Three-index conditions on a few orbitals: doublet AuC at 2.7 Å, (11e, 8o)

The bond is stretched from 1.86 to 2.7 Å. H is the Coulomb Hamiltonian of 11 electrons in the 8 natural orbitals of a ²B₂ CASSCF/def2-SVP (core potential on Au) solution, with 7 inner orbitals (4 a₁, 1 a₂, 1 b₁, 1 b₂) kept full. This finite model is defined by its integrals in double precision, and its lower bounds say nothing about the continuum.

Orbitals (C2v labels; main atomic weights):
1 (b₂): Au 5dπ
2 (a₁): Au 5dσ
3 (b₁): Au 5dπ
4 (a₁): C 2sσ
5 (a₁): σ; C 2p 55%, Au 6s 43%
6 (b₂): C 2pπ
7 (a₁): σ*; Au 6s 52%, C 2p 45%
8 (b₁): C 2pπ

The determinant Φ with occupations |22222100⟩ and unpaired spins up lies at −172.3806 hartree. E is H's lowest doublet eigenvalue, in millihartree (mEh) from there, and −E will be called the correlation energy. On which orbitals must T1 and T2′ be imposed to mend the DQG lower bound?

Energy bounds are rounded outwards (lower ones down, upper ones up). The gaps and percentages that follow come from the printed numbers.

⟨H⟩ is linear in the one- and two-electron density matrices (the moments), so its minimum under conditions that every state obeys is a lower bound, here certified in interval arithmetic. The minimizing moments are called the optimum. With annihilators a, occupations n = a†a and their total N, ⟨B†B⟩ ≥ 0 for any linear combination B of monomials aa (D), a†a† (Q) or a†a (G). For aaa (T1) or a†aa (T2), the three-electron terms cancel in ⟨B†B + BB†⟩ ≥ 0. T2′ is ⟨B†B + CC†⟩ ≥ 0, where C is of type a†aa and B adds single annihilators to it. With S_z = S = 1/2, the sum rules are ⟨X(N↑ − 6)⟩ = ⟨X(N↓ − 5)⟩ = ⟨XS₊⟩ = 0 for X = 1 or a†a.

Full CI (252 ²B₂ functions) gives a state Ψ with the leading weights |22222100⟩ 0.786, |22220120⟩ 0.121, |22221110⟩ 0.061, |22202102⟩ 0.017, |22211102⟩ 0.0035, |22200122⟩ 0.0029 and occupations 1.999, 1.999, 1.997, 1.951, 1.680, 1.001, 0.319, 0.054. Ψ proves E ≤ −78.9043 and is numerically exact, so a lower bound's gap to that is its own slack. DQG gives E ≥ −82.87 in 1.1 s, a gap of 3.9657 mEh, or 5.0% of the correlation energy.

Restricted to k orbitals, T1 and T2′ are matrices with one row for each operator, or C(2k,3) + 2k C(2k,2) + 2k rows. The DQG optimum, with (uncertified) occupations 1.999, 1.998, 1.994, 1.940, 1.645, 0.996, 0.335, 0.094, violates them by over 10⁻⁵ on 9 of the 28 pairs, 34 of the 56 triples and 59 of the 70 quadruples of orbitals. An eigenvalue is the least value of a condition's mean square over B with coefficients of norm 1. Each line below adds the conditions on one of the most violated sets to DQG, or on all sets of a size at once, as separate matrices.
orbitals | rows | lowest eigenvalue | E ≥ | DQG gap closed
{4,6} | 32 | −0.0053 | −82.77 | 2.5%
{6,8} | 32 | −0.0053 | −82.82 | 1.3%
{5,7,8} | 116 | −0.012 | −82.57 | 7.6%
{4,5,7} | 116 | −0.011 | −81.40 | 37%
{4,6,7} | 116 | −0.0095 | −82.49 | 9.6%
{5,6,7,8} | 288 | −0.023 | −82.19 | 17%
{4,5,7,8} | 288 | −0.018 | −80.315 | 64%
{4,5,6,7} | 288 | −0.016 | −80.92 | 49%
{3,5,7,8} | 288 | −0.015 | −82.48 | 9.8%
all pairs | 896 | – | −82.62 | 6.3%
all triples | 6496 | – | −80.761 | 53%

Now grow the best of those quadruples, 4 [C 2sσ], 5 [σ], 7 [σ*] and 8 [C 2pπ], by adding each time the orbital that exposes the lowest eigenvalue. The DQG optimum violates T1 on the set. Take B₁ = a₈↑a₅↓a₄↓ and B₂ = a₈↓a₇↑a₄↓ (braces are anticommutators).
rounded mean of | Ψ | DQG
{B₁†, B₁} = n₄↓n₅↓n₈↑ + (1−n₄↓)(1−n₅↓)(1−n₈↑) = 1 − n₄↓ − n₅↓ − n₈↑ + n₄↓n₅↓ + n₄↓n₈↑ + n₅↓n₈↑ | 0.001 | 0.006
{B₂†, B₂} = n₄↓n₇↑n₈↓ + (1−n₄↓)(1−n₇↑)(1−n₈↓) | 0.001 | −0.001
{B₁†, B₂} = [n₄↓ + (1−n₄↓)]a†₅↓a†₈↑a₈↓a₇↑ = a†₅↓a†₈↑a₈↓a₇↑ | 0.000 | 0.013
The last column's −0.001 for B₂ is already impossible, and the cross term makes it worse. For B = B₁ − B₂, ⟨B†B + BB†⟩ = 0.006 − 0.001 − 2×0.013 = −0.021, against 0.002 in Ψ.
The DQG optimum violates T2′ on the set. Take B₁ = a†₄↓a₅↑a₄↑ and B₂ = a†₄↓a₇↑a₄↑.
rounded mean of | Ψ | DQG
{B₁†, B₁} = n₄↑(1−n₄↓)n₅↑ + (1−n₄↑)n₄↓(1−n₅↑) = n₄↓ − n₄↑n₄↓ + n₄↑n₅↑ − n₄↓n₅↑ | 0.001 | −0.001
{B₂†, B₂} = n₄↑(1−n₄↓)n₇↑ + (1−n₄↑)n₄↓(1−n₇↑) | 0.002 | −0.001
{B₁†, B₂} = [n₄↑(1−n₄↓) − (1−n₄↑)n₄↓]a†₅↑a₇↑ = (n₄↑ − n₄↓)a†₅↑a₇↑ | 0.000 | 0.004
The last column's −0.001 for B₁ is already impossible, and the cross term makes it worse. For B = B₁ − B₂, ⟨B†B + BB†⟩ = −0.001 − 0.001 − 2×0.004 = −0.010, against 0.003 in Ψ. With 288 rows on {4,5,7,8} (0.9 s), E ≥ −80.315: 64% of the DQG gap is closed.

Adding orbital 1, 2, 3 or 6 would expose an eigenvalue of −0.0015, −0.0025, −0.0032 or −0.0062, so 6 [C 2pπ] is next. The previous optimum violates T1 on the enlarged set. For B = a₈↑a₆↓a₆↑, {B†, B} = n₆↑n₆↓n₈↑ + (1−n₆↑)(1−n₆↓)(1−n₈↑) = 1 − n₆↑ − n₆↓ − n₈↑ + n₆↑n₆↓ + n₆↑n₈↑ + n₆↓n₈↑ has the rounded mean 0.0000 in Ψ, but −0.0019 in that optimum.
The previous optimum violates T2′ on the enlarged set. Take B₁ = a†₆↓a₇↑a₆↑, B₂ = a†₅↓a₇↑a₅↑ and B₃ = a†₇↓a₇↑a₅↑.
rounded mean of | Ψ | optimum
{B₁†, B₁} = n₆↑(1−n₆↓)n₇↑ + (1−n₆↑)n₆↓(1−n₇↑) = n₆↓ − n₆↑n₆↓ + n₆↑n₇↑ − n₆↓n₇↑ | 0.1387 | 0.1356
{B₂†, B₂} = n₅↑(1−n₅↓)n₇↑ + (1−n₅↑)n₅↓(1−n₇↑) | 0.0438 | 0.0408
{B₃†, B₃} = n₅↑n₇↑(1−n₇↓) + (1−n₅↑)(1−n₇↑)n₇↓ | 0.0423 | 0.0380
{B₁†, B₂} = [n₇↑ + (1−n₇↑)]a†₅↓a†₆↑a₆↓a₅↑ = a†₅↓a†₆↑a₆↓a₅↑ | −0.0218 | −0.0217
{B₁†, B₃} = −[n₇↑ + (1−n₇↑)]a†₆↑a†₇↓a₆↓a₅↑ = −a†₆↑a†₇↓a₆↓a₅↑ | 0.0720 | 0.0708
{B₂†, B₃} = −[n₅↑n₇↑ − (1−n₅↑)(1−n₇↑)]a†₇↓a₅↓ = (1 − n₅↑ − n₇↑)a†₇↓a₅↓ | −0.0002 | −0.0001
For B = 2B₁ + B₂ − 4B₃, the last column gives ⟨B†B + BB†⟩ = 4×0.1356 + 0.0408 + 16×0.0380 − 4×0.0217 − 16×0.0708 + 8×0.0001 = −0.0276, against 0.0378 in Ψ. With 580 rows on {4,5,6,7,8} (1 s), E ≥ −79.888: 75% of the DQG gap is closed.

Adding orbital 1, 2 or 3 would expose an eigenvalue of −0.0013, −0.0019 or −0.0022, so 3 [Au 5dπ] is next. The previous optimum violates T1 on the enlarged set. Take B₁ = a₇↓a₄↓a₃↓, B₂ = a₈↓a₇↓a₅↓, B₃ = a₈↓a₇↓a₄↓ and B₄ = a₈↓a₅↓a₄↓.
rounded mean of | Ψ | optimum
{B₁†, B₁} = n₃↓n₄↓n₇↓ + (1−n₃↓)(1−n₄↓)(1−n₇↓) = 1 − n₃↓ − n₄↓ − n₇↓ + n₃↓n₄↓ + n₃↓n₇↓ + n₄↓n₇↓ | 0.13265 | 0.13322
{B₂†, B₂} = n₅↓n₇↓n₈↓ + (1−n₅↓)(1−n₇↓)(1−n₈↓) | 0.04060 | 0.04043
{B₃†, B₃} = n₄↓n₇↓n₈↓ + (1−n₄↓)(1−n₇↓)(1−n₈↓) | 0.00087 | 0.00103
{B₄†, B₄} = n₄↓n₅↓n₈↓ + (1−n₄↓)(1−n₅↓)(1−n₈↓) | 0.00056 | 0.00078
{B₁†, B₂} = −[n₇↓ + (1−n₇↓)]a†₃↓a†₄↓a₈↓a₅↓ = −a†₃↓a†₄↓a₈↓a₅↓ | 0.00119 | 0.00355
{B₁†, B₃} = [n₄↓n₇↓ − (1−n₄↓)(1−n₇↓)]a†₃↓a₈↓ = −(1 − n₄↓ − n₇↓)a†₃↓a₈↓ | −0.00384 | −0.00352
{B₁†, B₄} = −[n₄↓ + (1−n₄↓)]a†₃↓a†₇↓a₈↓a₅↓ = −a†₃↓a†₇↓a₈↓a₅↓ | 0.00753 | 0.00987
{B₂†, B₃} = [n₇↓n₈↓ − (1−n₇↓)(1−n₈↓)]a†₅↓a₄↓ = −(1 − n₇↓ − n₈↓)a†₅↓a₄↓ | 0.00376 | 0.00426
{B₂†, B₄} = −[n₅↓n₈↓ − (1−n₅↓)(1−n₈↓)]a†₇↓a₄↓ = (1 − n₅↓ − n₈↓)a†₇↓a₄↓ | 0.00116 | 0.00224
{B₃†, B₄} = [n₄↓n₈↓ − (1−n₄↓)(1−n₈↓)]a†₇↓a₅↓ = −(1 − n₄↓ − n₈↓)a†₇↓a₅↓ | −0.00028 | −0.00038
For B = B₁ + B₂ − 6B₃ − 12B₄, the last column gives ⟨B†B + BB†⟩ = 0.13322 + 0.04043 + 36×0.00103 + 144×0.00078 + 2×0.00355 + 12×0.00352 − 24×0.00987 − 12×0.00426 − 24×0.00224 − 144×0.00038 = −0.02409, against 0.03967 in Ψ.
The previous optimum violates T2′ on the enlarged set. Take B₁ = a†₆↑a₈↓a₇↓, B₂ = a†₆↑a₈↓a₅↓, B₃ = a†₆↑a₅↓a₃↓ and B₄ = a†₆↑a₇↓a₃↓.
rounded mean of | Ψ | optimum
{B₁†, B₁} = (1−n₆↑)n₇↓n₈↓ + n₆↑(1−n₇↓)(1−n₈↓) = n₆↑ − n₆↑n₇↓ − n₆↑n₈↓ + n₇↓n₈↓ | 0.79825 | 0.79519
{B₂†, B₂} = n₅↓(1−n₆↑)n₈↓ + (1−n₅↓)n₆↑(1−n₈↓) | 0.13225 | 0.13194
{B₃†, B₃} = n₃↓n₅↓(1−n₆↑) + (1−n₃↓)(1−n₅↓)n₆↑ | 0.00103 | 0.00183
{B₄†, B₄} = n₃↓(1−n₆↑)n₇↓ + (1−n₃↓)n₆↑(1−n₇↓) | 0.00058 | 0.00103
{B₁†, B₂} = [(1−n₆↑)n₈↓ − n₆↑(1−n₈↓)]a†₇↓a₅↓ = −(n₆↑ − n₈↓)a†₇↓a₅↓ | 0.12345 | 0.12258
{B₁†, B₃} = [(1−n₆↑) + n₆↑]a†₇↓a†₈↓a₅↓a₃↓ = a†₇↓a†₈↓a₅↓a₃↓ | 0.01259 | 0.01651
{B₁†, B₄} = −[(1−n₆↑)n₇↓ − n₆↑(1−n₇↓)]a†₈↓a₃↓ = (n₆↑ − n₇↓)a†₈↓a₃↓ | −0.00007 | 0.00013
{B₂†, B₃} = −[n₅↓(1−n₆↑) − (1−n₅↓)n₆↑]a†₈↓a₃↓ = −(n₅↓ − n₆↑)a†₈↓a₃↓ | −0.00380 | −0.00335
{B₂†, B₄} = [(1−n₆↑) + n₆↑]a†₅↓a†₈↓a₇↓a₃↓ = a†₅↓a†₈↓a₇↓a₃↓ | −0.00753 | −0.00987
{B₃†, B₄} = [n₃↓(1−n₆↑) − (1−n₃↓)n₆↑]a†₅↓a₇↓ = (n₃↓ − n₆↑)a†₅↓a₇↓ | 0.00020 | −0.00013
For B = B₁ − 3B₂ − 13B₃ − 27B₄, the last column gives ⟨B†B + BB†⟩ = 0.79519 + 9×0.13194 + 169×0.00183 + 729×0.00103 − 6×0.12258 − 26×0.01651 − 54×0.00013 − 78×0.00335 − 162×0.00987 − 702×0.00013 = −0.08047, against 0.14527 in Ψ. With 1,024 rows on {3,4,5,6,7,8} (1.6 s), E ≥ −79.508: 85% of the DQG gap is closed.

Adding orbital 1 or 2 would expose an eigenvalue of −0.00091 or −0.0015, so 2 [Au 5dσ] is next. With 1,652 rows on {2,3,4,5,6,7,8} (6.3 s), E ≥ −79.244: 91% of the DQG gap is closed.

Orbital 1 [Au 5dπ] comes last. With 2,496 rows on {1,2,3,4,5,6,7,8} (10 s), E ≥ −78.9593: 99% of the DQG gap is closed, and 0.0550 mEh (0.070% of the correlation energy) is left.

So 4 of the 8 orbitals, with 12% of the rows, bring 65% of what all 8 gain.